Casimir bounds for Ni₈Cr₆ as a 14-site fragment of the square lattice

Sites 1, 4, 7, 8, 11, 12, 13, 14 are Ni²⁺ (s = 1); sites 2, 3, 5, 6, 9, 10 are Cr³⁺ (s = 3/2). H = Σ J Sᵢ·Sⱼ over 19 bonds (model values, cm⁻¹):
J = 16 on 1–2, 1–6, 2–7, 3–4, 3–8, 4–9, 6–7, 6–11, 8–9, 9–14
J = 12 on 2–3, 5–6, 9–10
J = 4 on 7–8, 7–12, 8–13, 11–12, 12–13, 13–14
Bound E₀, the lowest of its 2.7×10⁷ energies, by splitting H into solvable pieces.

Bounds, including those in the coupled state's steps, are rounded outwards (lower ones down, upper ones up). Gaps, the slack and its shares come from the printed numbers.

If H is a sum of pieces, E₀ is at least the sum of their lowest eigenvalues. S(A) sums the spins on the sites A, so S(A)² = Σ s(s+1) + 2Σ Sᵢ·Sⱼ. Two such spins of sizes a and b, coupled to c (written a ⊗ b → c), have S(A)·S(B) = [c(c+1) − a(a+1) − b(b+1)]/2. Images are under (1 4)(2 3)(5 10)(6 9)(7 8)(11 14)(12 13).

Minimizing each bond, E₀ ≥ −10×16×1×(3/2 + 1) − 3×12×(3/2)×(3/2 + 1) − 6×4×1×(1 + 1) = −583. That would need S₆·S(1,5,7,11) = −3×2.5 − 3.75 = −11.25, below its minimum −8.25.

A star is a site with some of its neighbours. A linear program shares the couplings among stars:
  12 S₆·S(1,5,7,11) ≥ −12×(3/2)×(9/2 + 1) = −99; likewise S₉·S(4,8,10,14)
  2 S₇·S(2,6,8,12) ≥ −2×1×(5 + 1) = −12; likewise S₈·S(3,7,9,13)
  6 S₂·S(1,3,7) ≥ −6×(3/2)×(7/2 + 1) = −40.5; likewise S₃·S(2,4,8)
  2 S₆·S(1,7,11) ≥ −2×(3/2)×(3 + 1) = −12; likewise S₉·S(4,8,14)
  2 S₁₂·S(7,11,13) ≥ −2×1×(3 + 1) = −8; likewise S₁₃·S(8,12,14)
  2 S₁·S(2,6) ≥ −2×1×(3 + 1) = −8; likewise S₄·S(3,9)
  8 S₂·S(1,7) ≥ −8×(3/2)×(2 + 1) = −36; likewise S₃·S(4,8)
  2 S₁₁·S(6,12) ≥ −2×1×(5/2 + 1) = −7; likewise S₁₄·S(9,13)
Pairs in several pieces get their full J: 8 + 6 + 2 = 16 on 1–2, 2–7; 12 + 2×2 = 16 on 1–6, 6–7, 6–11; 2×6 = 12 on 2–3; 2×2 = 4 on 7–8, 7–12, 11–12, 12–13 (and pairs equivalent by symmetry). So E₀ ≥ −2×99 − 2×12 − 2×40.5 − 2×12 − 2×8 − 2×8 − 2×36 − 2×7 = −445. Bicliques such as S(1,7)·S(2,6) gain nothing.

Any state's mean energy bounds E₀ from above. A collinear state with 2, 4, 6, 8, 10, 12, 14 down satisfies every bond and gives −3×27 − 10×24 − 6×4 = −345. In a coupled state Sᵢ acts as gᵢS(A) (projection theorem), with g = 1 at first. Joining A to B adds the energy K times the product S(A)·S(B), where K = Σ J gᵢgⱼ over the bonds between them:
  Align S(1,5,7,11) to 9/2: g = 2/9 for s = 1 and 1/3 for s = 3/2.
  Align S(4,8,10,14) to 9/2: g = 2/9 for s = 1 and 1/3 for s = 3/2.
  S(4,8,10,14) with S₉, 9/2 ⊗ 3/2 → 3: product (12 − 24.75 − 3.75)/2 = −8.25, K = 3×16×(2/9) + 12×(1/3) = 44/3, energy −121; g scales by (24.75 − 8.25)/12 = 11/8 and −3/8.
  S(4,8,9,10,14) with S₁₂, 3 ⊗ 1 → 4: product (20 − 12 − 2)/2 = 3, K = 0, energy 0; g scales by (12 + 3)/20 = 3/4 and 1/4.
  S(4,8,9,10,12,14) with S₁₃, 4 ⊗ 1 → 3: product (12 − 20 − 2)/2 = −5, K = 2×4×(11/48) + 4×(1/4) = 17/6, energy −85/6; g scales by (20 − 5)/12 = 5/4 and −1/4.
  S₂ with S(4,8,9,10,12,13,14), 3/2 ⊗ 3 → 9/2: product (24.75 − 3.75 − 12)/2 = 4.5, K = 0, energy 0; g scales by (3.75 + 4.5)/24.75 = 1/3 and 2/3.
  S(2,4,8,9,10,12,13,14) with S₃, 9/2 ⊗ 3/2 → 3: product (12 − 24.75 − 3.75)/2 = −8.25, K = 12×(1/3) + 2×16×(55/288) = 91/9, energy −1001/12; g scales by (24.75 − 8.25)/12 = 11/8 and −3/8.
  S(2,3,4,8,9,10,12,13,14) with S₆, 3 ⊗ 3/2 → 9/2: product (24.75 − 12 − 3.75)/2 = 4.5, K = 0, energy 0; g scales by (12 + 4.5)/24.75 = 2/3 and 1/3.
  S(1,5,7,11) with S(2,3,4,6,8,9,10,12,13,14), 9/2 ⊗ 9/2 → 0: product (0 − 24.75 − 24.75)/2 = −24.75, K = 2×16×(2/9)×(11/36) + 3×16×(2/9)×(1/3) + 12×(1/3)×(1/3) + 4×(605/3456)×(2/9) + 2×4×(55/288)×(2/9) > 7.5568, energy < −187.03.
So E₀ ≤ −121 − 85/6 − 1001/12 − 187.03 < −405.61, with S = 0.

method | certified E₀ | relative gap to −418.94
19 bonds | ≥ −583.00 | 39%
+ 64 stars | ≥ −445.00 | 6.2%
+ 6 bicliques | ≥ −445.00 | 6.2%
+ mixtures of S(A)², S(B)², S(A)·S(B) on pairs, ≤ 6 connected sites, stars or bicliques (0.6 s) | ≥ −445.00 | 6.2%
SDP, ⟨O†O⟩ ≥ 0 for O linear in the spins (49 moments, <0.1 s) | ≥ −621.18 | 48%
SDP, O quadratic (2177 moments, 5 s) | ≥ −420.51 | 0.37%
collinear | ≤ −345.00 | 18%
coupled | ≤ −405.61 | 3.2%
matrix-product state (80 multiplets kept, S = 0, 0.9 s) | ≤ −418.94 | 0

Uncertified ⟨Sᵢ·Sⱼ⟩, averaged over images, in the matrix-product state (coupled state in brackets): −1.97 (−1.63) on 1–2, −1.75 (−1.83) on 1–6, −2.47 (−2.75) on 2–3, −1.91 (−1.63) on 2–7, −2.73 (−2.75) on 5–6, −1.73 (−1.83) on 6–7, −1.90 (−1.83) on 6–11, −0.92 (−0.96) on 7–8, −1.03 (−1.10) on 7–12, −1.25 (−1.10) on 11–12, −1.31 (−1.25) on 12–13. The last split's slack, −418.94 + 445 = 26.06, divides among its pieces by how far their means in that state (from unrounded correlations) exceed their minima:
piece | mean | minimum | share with images
8 S₂·S(1,7) | −31.1 | −36 | 38%
6 S₂·S(1,3,7) | −38.1 | −40.5 | 18%
12 S₆·S(1,5,7,11) | −97.36 | −99 | 13%
2 S₆·S(1,7,11) | −10.77 | −12 | 9%
2 S₇·S(2,6,8,12) | −11.18 | −12 | 6%
2 S₁₂·S(7,11,13) | −7.18 | −8 | 6%
2 S₁₁·S(6,12) | −6.32 | −7 | 5%
2 S₁·S(2,6) | −7.45 | −8 | 4%
Rounding makes the shares total 99%.